Using the spin of an open shell in a 2-RDM bound: 6 electrons in 6 orbitals of the triplet [CH2]C1=[C]O1

The triplet C₃H₂O (SMILES [CH2]C1=[C]O1, with its heavy atoms numbered from the left). Bond lengths in Å: C1–C2 1.31; C3–O 1.36. We keep 6 electrons in 6 atom-centred combinations of ROHF/6-31G orbitals of the triplet, and freeze the other 22. They are 1 = sp(C3→O), 2 = sp(O→C3), 3 = p(C1), 4 = p(C2), 5 = sp(C3), 6 = p(C3).

H = Σ h_pq E_pq + ½ Σ (pq|rs)(E_pq E_rs − δ_qr E_ps), where E_pq = a_p†a_q + b_p†b_q, and a and b annihilate up and down electrons. Our bounds are for this finite model, defined by these rounded integrals, with h_pq = h_qp, (pq|rs) = (qp|rs) = (rs|pq) and all others zero. Repulsion integrals under 2 were replaced by their mean field. All energies are in millihartree.
h11 = −2510, h22 = −2661, h33 = −1509, h44 = −2018, h55 = −2313, h66 = −2275, h12 = −477, h15 = −124, h25 = 10, h34 = −124, h36 = 25, h46 = −110
(11|11) = 775, (11|22) = 519, (11|33) = 192, (11|44) = 330, (11|55) = 544, (11|66) = 580, (22|22) = 994, (22|33) = 206, (22|44) = 321, (22|55) = 345, (22|66) = 406, (33|33) = 588, (33|44) = 337, (33|55) = 185, (33|66) = 193, (44|44) = 652, (44|55) = 303, (44|66) = 324, (55|55) = 628, (55|66) = 526, (66|66) = 579
(12|12) = 14, (15|15) = 41, (16|16) = 55, (23|23) = 2, (25|25) = 5, (26|26) = 5, (34|34) = 6, (36|36) = 2, (45|45) = 5, (46|46) = 4, (56|56) = 56
(11|12) = 29, (11|15) = 28, (11|25) = 6, (11|34) = −10, (11|36) = 6, (11|46) = −7, (22|12) = −7, (22|25) = −22, (22|34) = −14, (22|36) = −21, (22|46) = 13, (33|12) = −2, (33|15) = −6, (33|25) = −2, (33|34) = −7, (33|36) = 15, (33|46) = −5, (44|15) = −13, (44|25) = −2, (44|34) = −11, (44|36) = 2, (44|46) = −4, (55|15) = 5, (55|25) = 19, (55|34) = −7, (55|36) = 7, (55|46) = −10, (66|12) = 4, (66|15) = 7, (66|25) = 10, (66|34) = −8, (66|36) = 6, (66|46) = −4
(12|15) = 7, (13|16) = 3, (13|56) = 2, (14|16) = −4, (14|56) = −3, (15|25) = −3, (15|46) = −3, (16|23) = 2, (16|24) = −2, (16|26) = −3, (16|45) = −5, (16|56) = 27, (23|26) = −2, (24|26) = 2, (35|56) = 2, (45|56) = −6

How cheaply can we narrow the window on the energy E of the lowest triplet, and how much comes from its spin alone? The variational 2-RDM (two-electron reduced density matrix) lower bound, or bootstrap, is a semidefinite program. Its unknowns are the one- and two-body moments (expectation values), and it minimizes ⟨H⟩ under conditions that the true state meets. The moments that it finds, the minimizer, need not be those of any state. They can be taken real, and averaged over spin rotations and the changes of orbitals' signs that leave H unchanged. For an open shell, averaging over rotations makes the program smaller but the bound weaker. We start with the sum rules ⟨N⟩ = 6, ⟨E_pq N⟩ = 6⟨E_pq⟩ and ⟨S²⟩ = 2, and with ⟨O†O⟩ ≥ 0 for every O that removes two electrons (the P condition), adds two (Q) or moves one (G). Our plan from the start is to take the state with Sz = S in place of the average over rotations. In the first step we compare that with some cheap conditions, and then we set a target for the gap. At each later step we try further conditions, going on to larger ones, up to a limit, if none gains much. We shortlist them by their results, and from that list keep the cheapest that meets the target, or else the cheapest that gains at least nine tenths as much as the best.

For orbital 1, say, α1 = a1†a1, β1 = b1†b1, α1′ = 1 − α1, n1 = E11, q1 = n1 − 1, S1 is its spin, and s1 projects on single occupation. A configuration lists the number of electrons in each orbital. The upper bound comes from a trial state, here the lowest triplet eigenvector, at −9182.452. Its main configurations, with their weights rounded down, are 111111 32.8%, 021111 23.2%, 112011 7.4%, 110211 6.7%, 201111 5.2%, 022011 5.1%. Numbers are computed in floating point unless they are called proved. Proved bounds are rounded outwards. Unproved energies and gains can be off by 1 in their last digit, as we round them so that they add up. Working uses the printed numbers, an expectation value given without working uses the unrounded moments, and a 0 may be a small number rounded.

Step 1. P, Q and G give −9190.721, which leaves a gap of 8.269. We show a few of the moments, rounded, in units of 10⁻⁴. We mostly pick ones that differ a lot from the trial state's, or that a test below depends on.
moment | meaning | trial state | minimizer
q5 | excess electrons in sp(C3) | −222 | 235
s5 | sp(C3) singly occupied | 9635 | 9207
S1·S6 | spin correlation of sp(C3→O) and p(C3) | 185 | 373
S3·S5 | spin correlation of p(C1) and sp(C3) | 571 | 643
S4·S5 | spin correlation of p(C2) and sp(C3) | −309 | −25
E51 | an electron from sp(C3→O) to sp(C3) | 1835 | 1920
E64 | an electron from p(C2) to p(C3) | 3356 | 3460
Against the trial state, the minimizer changes the terms of H that move no electrons by −11.36. Among the others, it saves most on moving an electron from p(C2) to p(C3) (−2.62), then an electron from sp(C3→O) to sp(C3) (−2.50), then a pair from sp(C3) to p(C3) (−1.02).

In this step we search separately for inequalities that involve the total spin, and reserve up to two numbered tests for them, even if other kinds of test promise more. To find the other numbered tests, we scan thousands of simple inequalities at the minimizer, and pick a few that it breaks, favouring short ones with a large estimated gain.

(1) Let T = S1 + S2 + S5, the spin of sp(C3→O), sp(O→C3) and sp(C3), and R = S − T. They must couple to spin 1, so T·S = ½(S² + T² − R²) is 0 if T² = 0, and otherwise has these ranges: T² = ¾, −½ to 1; T² = 2, −1 to 2; T² = 15/4, −3/2 to 5/2. So 4 T² − 3 T·S ≥ 0.
⟨T²⟩ = ⟨¾ s1 + ¾ s2 + ¾ s5 + 2 S1·S2 + 2 S1·S5 + 2 S2·S5⟩ = ¾(5434) + ¾(5447) + ¾(9207) + 2(−3931) + 2(31) + 2(−55) = 7156
⟨T·R⟩ = ⟨S1·S3 + S1·S4 + S1·S6 + S2·S3 + S2·S4 + S2·S6 + S3·S5 + S4·S5 + S5·S6⟩ = 28 + (−73) + 373 + 10 + 78 + (−280) + 643 + (−25) + 1993 = 2747
With T·S = T² + T·R, ⟨4 T² − 3 T·S⟩ = ⟨T² − 3 T·R⟩ = 7156 − 3(2747) = −1085, which is impossible. The trial state gives 61.

(2) While sp(C3) holds one electron, the other orbitals have spin ½ or 3/2, to make 1 in all. Then S5·S = ½(S² + S5² − (S − S5)²) is 1 or −½. So S5·S ≤ s5.
⟨S5·S⟩ = ⟨¾ s5 + S1·S5 + S2·S5 + S3·S5 + S4·S5 + S5·S6⟩ = ¾(9207) + 31 + (−55) + 643 + (−25) + 1993 ≈ 9492
⟨s5 − S5·S⟩ = 9207 − 9492 = −285, which is impossible. The trial state gives 4.1.

Erdahl's T2 condition is ⟨O†O + OO†⟩ ≥ 0 for any sum O of products of a creator followed by two annihilators. The three-body terms cancel.
(3) This tests the amplitude for moving an electron from p(C1) to p(C3) with the T2 operators u = a5†a3a4, v = a5†a4a6 and w = b5†b3a4, writing (u,v) for ⟨u†v + vu†⟩.
(u,u) = ⟨α3α4α5′ + α3′α4′α5⟩ = ⟨α5 + α3α4 − α3α5 − α4α5⟩ = 5117 + 398 − 2809 − 2590 = 116
(v,v) = ⟨α4α5′α6 + α4′α5α6′⟩ = ⟨α5 − α4α5 + α4α6 − α5α6⟩ = 5117 − 2590 + 1755 − 2922 = 1360
(w,w) = ⟨β3α4β5′ + β3′α4′β5⟩ = ⟨β5 + β3α4 − β3β5 − α4β5⟩ = 5117 + 3483 − 2809 − 2607 = 3184
(u,v) = ⟨−a6†a3α4 + a6†a3α5⟩ = −(−770) + (−256) = 514
(u,w) = ⟨a3†b5†b3a5⟩ = −429
(v,w) = ⟨−a6†b5†b3a5⟩ = −436
For O = 12u − 4v + w, (O,O) = 144(116) + 16(1360) + 3184 − 96(514) + 24(−429) − 8(−436) = −14504, which is impossible. The trial state gives 5116. Mixing in 14504/19620 ≈ 74% of the trial state would repair it, so alone it can close at most that much of the gap.

T1 is like T2, but for products of three annihilators. Braces limit O to some orbitals. Three sets in braces give the orbitals for each of O's three factors. Doublet or quartet limits O to that spin. We can ask that a few orbitals have a positive reduced density matrix, with only the electron numbers and spins that the other orbitals can complete. Its higher moments are new unknowns, shared with any other condition on those orbitals.
A condition's cost is its number of Lagrange multipliers: one for an equation or inequality, and r(r + 1)/2 for each spin block with r rows, which makes 2034 for P, Q and G. Its least eigenvalue is that of its matrix at the current minimizer, in the moments' units, with a row for each distinct product of operators. Its gain is the rise in the bound when we add it and solve again. A density matrix has a row for each allowed state. Higher moments are chosen to make the least eigenvalue as large as possible, even where kept conditions share them.
Instead of averaging over rotations, we can take the member |ψ⟩ of the multiplet with Sz = S. Its up and down moments are then separate unknowns, the sum rules say that N↑ − 4, N↓ − 2 and S₊ = Σ a_p†b_p annihilate it, and each block has one change in Sz instead of one spin.
To search for good orbitals for a type of condition, we estimate the gains of many choices, solve with up to three of the most promising, and list the best. Other candidates may just take the orbitals of a numbered test. In all we solve with 16 conditions, and list 11.
condition | cost | least eigenvalue | gain
(3) alone | 1 | – | 0.630
(2) alone | 1 | – | 0.969
(1) alone | 1 | – | 1.395
(3) with any coefficients | 6 | −90 | 0.649
(2) for every choice of orbitals | 6 | – | 0.969
(1) for every choice of orbitals | 20 | – | 1.395
T1 on {3,4,5,6} | 220 | −197 | 2.579
density matrices of {1,2,5}, {3,4,5} and {3,4,6} | 309 | −19 | 3.625
T2 on {1,2,5}†{4,6}{3,4,6} | 345 | −215 | 1.532
doublet T1 on {5,6}{1,4,5}{2,3,5,6} | 528 | −202 | 3.356
P, Q and G for Sz = S | 5772 | – | 7.180
Taking Sz = S gains most in this table, but we put a low cap on the others' cost. Adding all of T1 instead would gain 6.418 at a cost of 2695. As planned, we take Sz = S from now on, and the gap falls to 1.089. We set a target of 0.1.

Step 2.
moment | meaning | trial state | minimizer
α3 − β3 | spin density of p(C1) | 2150 | 2254
α4 − β4 | spin density of p(C2) | −997 | −1045
S1·S6 | spin correlation of sp(C3→O) and p(C3) | 185 | 234
S2·S6 | spin correlation of sp(O→C3) and p(C3) | −110 | −159
E64 | an electron from p(C2) to p(C3) | 3356 | 3400

The negative eigenvalues of the whole T1 matrix, over spin orbitals, add up to −264 in those units, with most weight on products of the orbitals 126 (10%), 236 (6%), 146 (5%) and 136 (5%). Those of T2 add up to −1227, led by 1†12 (3%), 2†12 (3%), 1†16 (2%) and 6†12 (2%).

(4) This tests the amplitude for moving an electron from sp(C3→O) to sp(C3) with the T1 operators u = b1b2a6, v = b2b5a6 and w = a1b2b6.
(u,u) = ⟨β1β2α6 + β1′β2′α6′⟩ = ⟨1 − β1 − β2 − α6 + β1β2 + β1α6 + β2α6⟩ = 17
(v,v) = ⟨β2β5α6 + β2′β5′α6′⟩ = ⟨1 − β2 − β5 − α6 + β2β5 + β2α6 + β5α6⟩ = 343
(w,w) = ⟨α1β2β6 + α1′β2′β6′⟩ = ⟨1 − α1 − β2 − β6 + α1β2 + α1β6 + β2β6⟩ = 2556
(u,v) = ⟨b5†b1 − b5†b1β2 − b5†b1α6⟩ = 78
(u,w) = ⟨−a1†b6†b1a6⟩ = 135
(v,w) = ⟨a6†b5†b6a1⟩ = −25
For O = 18u − 4v − w, (O,O) = 324(17) + 16(343) + 2556 − 144(78) − 36(135) + 8(−25) = −2740, which is impossible. The trial state gives 628. So alone it can close at most 2740/3368 ≈ 81% of the gap.

(5) This tests the amplitude for moving an electron from sp(C3→O) to sp(C3) with the T2 operators u = b6†b1b2, v = b6†b2b5 and w = a6†a1b2.
(u,u) = ⟨β1β2β6′ + β1′β2′β6⟩ = ⟨β6 + β1β2 − β1β6 − β2β6⟩ = 429 + 0 − 156 − 267 = 6
(v,v) = ⟨β2β5β6′ + β2′β5′β6⟩ = ⟨β6 + β2β5 − β2β6 − β5β6⟩ = 429 + 3 − 267 − 6 = 159
(w,w) = ⟨α1β2α6′ + α1′β2′α6⟩ = ⟨α6 + α1β2 − α1α6 − β2α6⟩ = 9224 + 2847 − 3508 − 6040 = 2523
(u,v) = ⟨−b5†b1β2 + b5†b1β6⟩ = −0 + 25 = 25
(u,w) = ⟨a1†b6†b1a6⟩ = −135
(v,w) = ⟨−a6†b5†b6a1⟩ = 25
For O = 19u − 3v + w, (O,O) = 361(6) + 9(159) + 2523 − 114(25) + 38(−135) − 6(25) = −2010, which is impossible. The trial state gives 797.

T2′ extends T2 by letting each of its two squares add its own single annihilators, on any of the same orbitals, to O. Spin-resolved P, Q and G count only the part of O|ψ⟩ whose spin equals its Sz = M ≥ 0. With O′ = [S₊, O] and O″ = [S₊, O′], its squared norm is ⟨O†O⟩ − ⟨O′†O′⟩/(2M + 2) + ⟨O″†O″⟩/(2(2M + 2)(2M + 3)).
We solve with 14 conditions, and list 10.
condition | cost | least eigenvalue | gain
(4) alone | 1 | – | 0.079
(5) with any coefficients | 6 | −5.3 | 0.053
density matrix of {1,2} | 26 | – | 0.000
T2 on {3,4,6}†{1}{2} | 102 | −5.4 | 0.052
T2′ on {6}†{2}{1,2} | 112 | −1.5 | 0.002
T2′ on {1,2} | 216 | 0.56 | 0.000
T1 on {2}{1,2,6}{1,4,5} | 410 | −9.1 | 0.246
spin-resolved Q | 906 | −4.5 | 0.063
spin-resolved P | 906 | −1.6 | 0.010
spin-resolved G | 3960 | −7.9 | 0.155
We keep T1 on {2}{1,2,6}{1,4,5}, and the gap falls to 0.843.

Step 3.
moment | meaning | trial state | minimizer
α1 − β1 | spin density of sp(C3→O) | 309 | 350
α3 − β3 | spin density of p(C1) | 2150 | 2211
S1·S5 | spin correlation of sp(C3→O) and sp(C3) | −11 | 21
S2·S5 | spin correlation of sp(O→C3) and sp(C3) | 14 | −20
E64 | an electron from p(C2) to p(C3) | 3356 | 3387

The negative eigenvalues of T1 add up to −264, led by 126 (6%), 236 (5%), 123 (5%) and 124 (5%). Those of T2 add up to −1255, led by 2†12 (2%), 1†12 (2%), 4†36 (2%) and 3†46 (2%).

We solve with 23 conditions, and list 12. From a long list like this one we also drop some at random, but never the best of all.
condition | cost | least eigenvalue | gain
density matrix of {1,2,6} | 205 | – | 0.123
T2′ on {3,4} | 216 | −0.02 | 0.000
T2 on {1,2}†{4}{3,4,6} | 230 | −9.1 | 0.045
T2′ on {3,4,6}†{4}{4,6} | 354 | −3.0 | 0.019
T1 on {2,6}{3,4,6}{3,4,6} | 400 | −5.3 | 0.063
T2 on {1,2}†{4,6}{3,4,6} | 548 | −12 | 0.174
density matrices of {1,2,5}, {1,2,6}, {2,4,6} and {3,4,6} | 820 | – | 0.335
spin-resolved Q | 906 | −0.42 | 0.008
spin-resolved P | 906 | −2.3 | 0.007
T2 on {1,2,5}†{3,4,6}{3,4,6} | 1422 | −18 | 0.352
T2′ on {1,2,5}†{3,4,6}{3,4,6} | 2442 | −18 | 0.358
spin-resolved G | 3960 | −10 | 0.086
We keep the density matrices of {1,2,5}, {1,2,6}, {2,4,6} and {3,4,6}, and the gap falls to 0.508.

Step 4.
moment | meaning | trial state | minimizer
α1 − β1 | spin density of sp(C3→O) | 309 | 343
α2 − β2 | spin density of sp(O→C3) | 67 | 34
S1·S5 | spin correlation of sp(C3→O) and sp(C3) | −11 | 20
S2·S5 | spin correlation of sp(O→C3) and sp(C3) | 14 | −20
E64 | an electron from p(C2) to p(C3) | 3356 | 3367
Against the trial state, the minimizer changes the terms of H that move no electrons by −0.67. Among the others, it saves most on moving an electron from p(C2) to p(C3) (−0.27), then an electron from p(C1) to p(C3) (−0.13), then two electrons from sp(C3→O) and sp(C3) to p(C2) and p(C3) (−0.10).

The negative eigenvalues of T2 add up to −1233, led by 3†34 (3%), 4†33 (3%), 3†44 (2%) and 4†34 (2%).

We solve with 10 conditions, and list 7.
condition | cost | least eigenvalue | gain
density matrix of {1,2,4} | 205 | – | 0.015
spin-resolved Q | 906 | −1.4 | 0.012
spin-resolved P | 906 | −1.0 | 0.004
T2 on {1,2,5}†{3,4,6}{3,4,6} | 1422 | −26 | 0.156
T2′ on {1,2,3} | 1896 | 0.51 | 0.000
T2′ on {1,2,5}†{3,4,6}{3,4,6} | 2442 | −26 | 0.162
spin-resolved G | 3960 | −6.2 | 0.040
We keep T2 on {1,2,5}†{3,4,6}{3,4,6}, and the gap falls to 0.352.

Step 5.
moment | meaning | trial state | minimizer
α1 − β1 | spin density of sp(C3→O) | 309 | 327
α3 − β3 | spin density of p(C1) | 2150 | 2184
S1·S5 | spin correlation of sp(C3→O) and sp(C3) | −11 | 7
S2·S5 | spin correlation of sp(O→C3) and sp(C3) | 14 | −6
E64 | an electron from p(C2) to p(C3) | 3356 | 3370

The negative eigenvalues of T1 add up to −79, led by 126 (7%), 124 (5%), 125 (5%) and 123 (5%). Those of T2 add up to −339, led by 6†12 (3%), 4†12 (2%), 2†26 (2%) and 1†26 (2%).

We solve with 14 conditions, and list 11.
condition | cost | least eigenvalue | gain
T1 on {1,2,5,6} | 620 | −0.86 | 0.010
density matrices of {1,2,3}, {1,2,4}, {1,3,4} and {1,3,5} | 820 | – | 0.005
spin-resolved P | 906 | −0.37 | 0.004
spin-resolved Q | 906 | −0.60 | 0.008
T2′ on {1,2,3} | 1896 | 0.45 | 0.000
T2′ on {1,2,5}†{3,4,6}{3,4,6} | 2442 | −0.77 | 0.006
T1 on {2,5,6}{1,2,4,6}{1,4,5,6} | 2462 | −3.8 | 0.094
T1 on {1,3,4,5,6} | 2660 | −2.4 | 0.052
spin-resolved G | 3960 | −3.8 | 0.028
all of T1 | 8610 | −9.5 | 0.257
T2 on {1,2,3,4,5,6}†{1,2,5}{1,5,6} | 15852 | −4.2 | 0.115
The last addition has cut the gain of T2′ on {1,2,5}†{3,4,6}{3,4,6} from 0.162 to 0.006. We keep all of T1, and the gap falls to 0.095.

That meets the target. All three spin-resolved conditions, in place of our additions, would leave 0.914. Leaving out each addition in turn would lose 0.000, 0.005, 0.000 and 0.257. So T2 on {1,2,5}†{3,4,6}{3,4,6}, the costliest that the target can spare, could now be dropped, which would save 1422 and leave a gap of 0.095. For comparison, P, Q and G for Sz = S would leave 0.100 with all of T1 at a cost of 8610, or 0.006 with all of T2′ at a cost of 109632.

For the conditions that we kept, the Lagrange multipliers write H as a constant plus terms with nonnegative expectation values (a sum-of-squares certificate, too long to print). Rounding them and the trial state, checking in exact arithmetic and rounding the result outwards proves −9182.547 ≤ E ≤ −9182.451.
Evaluating the certificate in the trial state shows where the remaining gap is, rounded so as to add up: 0.003 in Q, 0.032 in G, 0.007 in the density matrices of {1,2,5}, {1,2,6}, {2,4,6} and {3,4,6}, 0.001 in T2 on {1,2,5}†{3,4,6}{3,4,6} and 0.052 in all of T1. The other conditions have under 0.001 each.